Anticommuting sets for the transverse-field Ising model on an infinite three-leg ladder

Each site has a spin ½ with Pauli matrices X, Y, Z, and a string is a product of these. H is the sum of h over all shifts of the site numbers by multiples of 3. Enclose the ground-state energy per cell, e₀, for
  (a) h = −Z₁Z₂ − 2Z₁Z₄ − Z₂Z₃ − 3Z₂Z₅ − 2Z₃Z₆ − 4X₁ − 3X₂ − 4X₃
  (b) h = −3Z₁Z₂ − 3Z₁Z₄ − 3Z₂Z₃ − 3Z₂Z₅ − 3Z₃Z₆ − 2X₁ − 2X₂ − 2X₃
  (c) h = −3Z₁Z₂ + Z₁Z₄ − 3Z₂Z₃ − 3Z₂Z₅ − 3Z₃Z₆ − X₁ − X₂ − X₃

Bounds are rounded outwards (lower ones down, upper ones up). Percentages come from the rounded numbers as printed.

(a) Giving each term its own lowest eigenvalue, e₀ ≥ −20. After averaging the state over shifts, a string and its shifts have the same mean. These terms anticommute:
  Z₁Z₂ with X₁, X₂
  Z₁Z₄ with X₁, X₄
  Z₂Z₃ with X₂, X₃
  Z₂Z₅ with X₂, X₅
  Z₃Z₆ with X₃, X₆
A sum Σ aP of mutually anticommuting strings squares to Σ a², so it is at least −√(Σ a²). Splitting the terms into such groups,
  −4X₁ − 2Z₁Z₄ ≥ −√(16 + 4) = −2√5
  −3X₂ − 3Z₂Z₅ ≥ −√(9 + 9) = −3√2
  −4X₃ − 2Z₃Z₆ ≥ −√(16 + 4) = −2√5
  −Z₁Z₂ − Z₂Z₃ ≥ −2 (term by term)
and e₀ ≥ −2 − 3√2 − 4√5 ≥ −15.1870.

Putting a = ⟨P⟩ gives Σ⟨P⟩² ≤ 1 on any such set. These inequalities can be added with weights, even where the sets overlap. The weighted sets
  2 × {Z₁Z₂, X₁}
  2 × {Z₂Z₃, X₃}
  4 × {Z₁Z₄, X₁}
  5 × {Z₂Z₅, X₂}
  4 × {Z₃Z₆, X₃}
add up to 2⟨Z₁Z₂⟩² + 4⟨Z₁Z₄⟩² + 2⟨Z₂Z₃⟩² + 5⟨Z₂Z₅⟩² + 4⟨Z₃Z₆⟩² + 6⟨X₁⟩² + 5⟨X₂⟩² + 6⟨X₃⟩² ≤ 17. By Cauchy–Schwarz, with each squared coupling divided by its coefficient in that sum,
  ⟨h⟩² ≤ 17·(1/2 + 4/4 + 1/2 + 9/5 + 4/4 + 16/6 + 9/5 + 16/6) = 3043/15,
so e₀ ≥ −14.2432.

For an upper bound, take these blocks side by side (unnormalized, with Z = 1 on ↑), repeated every three sites:
  2|↑⟩ + |↓⟩ on site 1, with ⟨X₁⟩ = 4/5, ⟨Z₁⟩ = 3/5
  5|↑⟩ + |↓⟩ on site 2, with ⟨X₂⟩ = 5/13, ⟨Z₂⟩ = 12/13
  2|↑⟩ + |↓⟩ on site 3, with ⟨X₃⟩ = 4/5, ⟨Z₃⟩ = 3/5
A term's mean is the product of its parts' means in the blocks. This gives ⟨h⟩ = −(3/5)·(12/13) − 2·(3/5)·(3/5) − (12/13)·(3/5) − 3·(12/13)·(12/13) − 2·(3/5)·(3/5) − 4·(4/5) − 3·(5/13) − 4·(4/5) ≤ −12.6577.

Hence −14.2432 ≤ e₀ ≤ −12.6577, a gap of 13% of the trial energy's depth below the spectrum's mean (at 0). A ring of 12 sites gives −12.948 (uncertified).

(b) Term by term, e₀ ≥ −21. Grouping the terms,
  −2X₁ − 3Z₁Z₂ ≥ −√(4 + 9) = −√13
  −2X₂ − 3Z₂Z₃ ≥ −√(4 + 9) = −√13
  −2X₃ − 3Z₃Z₆ ≥ −√(4 + 9) = −√13
  −3Z₁Z₄ − 3Z₂Z₅ ≥ −6 (term by term)
and e₀ ≥ −6 − 3√13 ≥ −16.8167.

The weighted sets
  2 × {Z₁Z₂, X₁}
  1 × {Z₁Z₂, X₂}
  1 × {Z₂Z₃, X₂}
  2 × {Z₂Z₃, X₃}
  3 × {Z₁Z₄, X₁}
  3 × {Z₂Z₅, X₂}
  3 × {Z₃Z₆, X₃}
add up to 3⟨Z₁Z₂⟩² + 3⟨Z₁Z₄⟩² + 3⟨Z₂Z₃⟩² + 3⟨Z₂Z₅⟩² + 3⟨Z₃Z₆⟩² + 5⟨X₁⟩² + 5⟨X₂⟩² + 5⟨X₃⟩² ≤ 15. By Cauchy–Schwarz,
  ⟨h⟩² ≤ 15·(9/3 + 9/3 + 9/3 + 9/3 + 9/3 + 4/5 + 4/5 + 4/5) = 261,
so e₀ ≥ −3√29 ≥ −16.1555.

For an upper bound, take these blocks side by side, repeated every three sites:
  7|↑⟩ + |↓⟩ on site 1, with ⟨X₁⟩ = 7/25, ⟨Z₁⟩ = 24/25
  7|↑↑⟩ + |↑↓⟩ + |↓↑⟩ on sites 2 and 3, with ⟨X₂⟩ = ⟨X₃⟩ = 14/51, ⟨Z₂⟩ = ⟨Z₃⟩ = 49/51, ⟨Z₂Z₃⟩ = 47/51
This gives ⟨h⟩ = −3·(24/25)·(49/51) − 3·(24/25)·(24/25) − 3·(47/51) − 3·(49/51)·(49/51) − 3·(49/51)·(49/51) − 2·(7/25) − 2·(14/51) − 2·(14/51) ≤ −15.4932.

Hence −16.1555 ≤ e₀ ≤ −15.4932, a gap of 4.3% of the trial energy's depth below the spectrum's mean (at 0). A ring of 12 sites gives −15.614.

(c) Term by term, e₀ ≥ −16. Grouping the terms,
  −X₁ − 3Z₁Z₂ ≥ −√(1 + 9) = −√10
  −X₂ − 3Z₂Z₃ ≥ −√(1 + 9) = −√10
  −X₃ − 3Z₃Z₆ ≥ −√(1 + 9) = −√10
  Z₁Z₄ − 3Z₂Z₅ ≥ −4 (term by term)
and e₀ ≥ −4 − 3√10 ≥ −13.4869.

The weighted sets
  6 × {Z₁Z₂, X₁}
  3 × {Z₂Z₃, X₂}
  3 × {Z₂Z₃, X₃}
  2 × {Z₁Z₄, X₁}
  6 × {Z₂Z₅, X₂}
  6 × {Z₃Z₆, X₃}
add up to 6⟨Z₁Z₂⟩² + 2⟨Z₁Z₄⟩² + 6⟨Z₂Z₃⟩² + 6⟨Z₂Z₅⟩² + 6⟨Z₃Z₆⟩² + 8⟨X₁⟩² + 9⟨X₂⟩² + 9⟨X₃⟩² ≤ 26. By Cauchy–Schwarz,
  ⟨h⟩² ≤ 26·(9/6 + 1/2 + 9/6 + 9/6 + 9/6 + 1/8 + 1/9 + 1/9) = 6409/36,
so e₀ ≥ −13.3428.

For an upper bound, take the state, repeated every three sites:
  |↑↓↓⟩ + 3|↓↓↓⟩ on sites 1, 2 and 3, with ⟨X₁⟩ = 3/5, ⟨Z₁⟩ = −4/5, ⟨X₂⟩ = ⟨X₃⟩ = 0, ⟨Z₂⟩ = ⟨Z₃⟩ = −1, ⟨Z₁Z₂⟩ = 4/5, ⟨Z₂Z₃⟩ = 1
This gives ⟨h⟩ = −3·(4/5) + (−4/5)·(−4/5) − 3 − 3·(−1)·(−1) − 3·(−1)·(−1) − 3/5 = −11.36.

Hence −13.3428 ≤ e₀ ≤ −11.36, a gap of 17% of the trial energy's depth below the spectrum's mean (at 0). A ring of 12 sites gives −11.476.